Quenched free energy of a disordered Blume–Capel chain

An infinite chain has spins σ = 0, ±1. A step adds a spin, with weight x^(1 + σσ′) for its bond, times u if it is ±1 or v if it is 0. Steps are independently of type A with (u, v) = (5, 1), B with (u, v) = (1, 5) or C with (u, v) = (1, 1), equally likely, and x = 4 throughout. Bound γ = lim ⟨ln Z⟩/N = −βf per step.

Bounds are rounded outwards (lower ones down, upper ones up), as are the least and greatest ratios below. Gaps come from the printed numbers.

The state is the last spin, ±1 or 0. From the old state (row) to the new (column), the transfer matrices are A = [85 4; 40 4], B = [17 20; 8 20] and C = [17 4; 8 4].

By Jensen, averaging Z itself bounds γ from above: (1/3)A + (1/3)B + (1/3)C = [119 28; 56 28]/3 has the characteristic polynomial λ² − 49λ + 196 and top eigenvalue (49 + 7√33)/2 ≈ 44.6060, so γ ≤ 3.7979. Multiplying each type's matrix by some c > 0 only adds ⟨ln c⟩ to γ, but can improve this annealed bound (Morita). Annealing shifts the types' frequencies to 0.644, 0.213 and 0.143, and c = (1, 3, 4) counters that. It gives [204 80; 96 80]/3, with eigenvalue (142 + 2√2881)/3 ≈ 83.1166, and subtracting (1/3) ln 3 + (1/3) ln 4 leaves γ ≤ 3.5920. Such weights on runs of 2 and 3 steps give 3.5896283 and 3.5896228. From below, ln Z is convex in the entries' logarithms, so each entry may be replaced by its geometric mean: [29.0696 6.83990; 13.6798 6.83990] has eigenvalue 32.6893, and γ ≥ 3.4870.

End the product of matrices with the column e = (2, 1), which doesn't change γ. A step M after the k steps W multiplies Z by a weighted mean of the ratios of WMe's components to We's, whatever came earlier. So the mean logarithms of the least and greatest ratio bound γ.
k = 0: Ae = (174, 84): 84 to 87; Be = (54, 36): 27 to 36; Ce = (38, 20): 19 to 20. So (1/3) ln 84 + (1/3) ln 27 + (1/3) ln 19 ≤ γ ≤ (1/3) ln 87 + (1/3) ln 36 + (1/3) ln 20, or 3.557 ≤ γ ≤ 3.682.
k = 1: AAe = (15126, 7296): 608/7 to 2521/29; ABe = (4734, 2304): 789/29 to 192/7; ACe = (3310, 1600): 1655/87 to 400/21; BAe = (4638, 3072): 256/3 to 773/9; BBe = (1638, 1152): 91/3 to 32; BCe = (1046, 704): 523/27 to 176/9; CAe = (3294, 1728): 432/5 to 1647/19; CBe = (1062, 576): 531/19 to 144/5; CCe = (726, 384): 363/19 to 96/5. So 3.586 ≤ γ ≤ 3.600.
k = 2: AAAe = (1314894, 634224): 86.927 to 86.930; AABe = (411606, 198576): 27.211 to 27.218; AACe = (287750, 138800): 19.023 to 19.025; ABAe = (406518, 197808): 4121/48 to 85.872; ABBe = (143838, 70128): 30.384 to 487/16; ABCe = (91726, 44656): 19.376 to 19.382; ACAe = (286902, 138672): 86.670 to 86.678; ACBe = (92574, 44784): 27.967 to 27.990; ACCe = (63246, 30576): 19.107 to 19.110; BAAe = (403062, 266928): 5561/64 to 86.905; BABe = (126558, 83952): 27.287 to 1749/64; BACe = (88270, 58480): 19.031 to 19.037; BBAe = (140286, 98544): 2053/24 to 85.645; BBBe = (50886, 36144): 2827/91 to 251/8; BBCe = (31862, 22448): 19.451 to 1403/72; BCAe = (90558, 60912): 3807/44 to 86.576; BCBe = (29574, 20016): 28.273 to 1251/44; BCCe = (20022, 13488): 19.141 to 843/44; CAAe = (286326, 150192): 1043/12 to 86.924; CABe = (89694, 47088): 1661/61 to 109/4; CACe = (62670, 32880): 19.025 to 685/36; CBAe = (91134, 49392): 343/4 to 5063/59; CBBe = (32454, 17712): 1803/59 to 123/4; CBCe = (20598, 11184): 19.395 to 233/12; CCAe = (62910, 33264): 693/8 to 86.653; CCBe = (20358, 10800): 28.041 to 225/8; CCCe = (13878, 7344): 19.115 to 153/8. The unrounded ratios give 3.5892 ≤ γ ≤ 3.5907.

Gaps are relative to the plain annealed bound's excess over the last row's midpoint, 0.208.
k | sequences | γ ≥ | γ ≤ | gap | time
2 | 27 | 3.5892 | 3.5907 | 0.72% | <0.01 s
3 | 81 | 3.58958 | 3.58974 | 0.077% | <0.01 s
4 | 243 | 3.589618 | 3.589635 | 0.0082% | <0.01 s
5 | 729 | 3.5896222 | 3.5896241 | 0.00091% | <0.01 s
6 | 2,187 | 3.58962265 | 3.58962286 | 0.00010% | 0.01 s

The periodic chain ABC = [39349 13028; 19144 6368] grows at 3.5766 per step, below γ. Long pure stretches, with eigenvalues (89 + √7201)/2, (37 + √649)/2 and (21 + 3√33)/2, give 3.6191, above γ.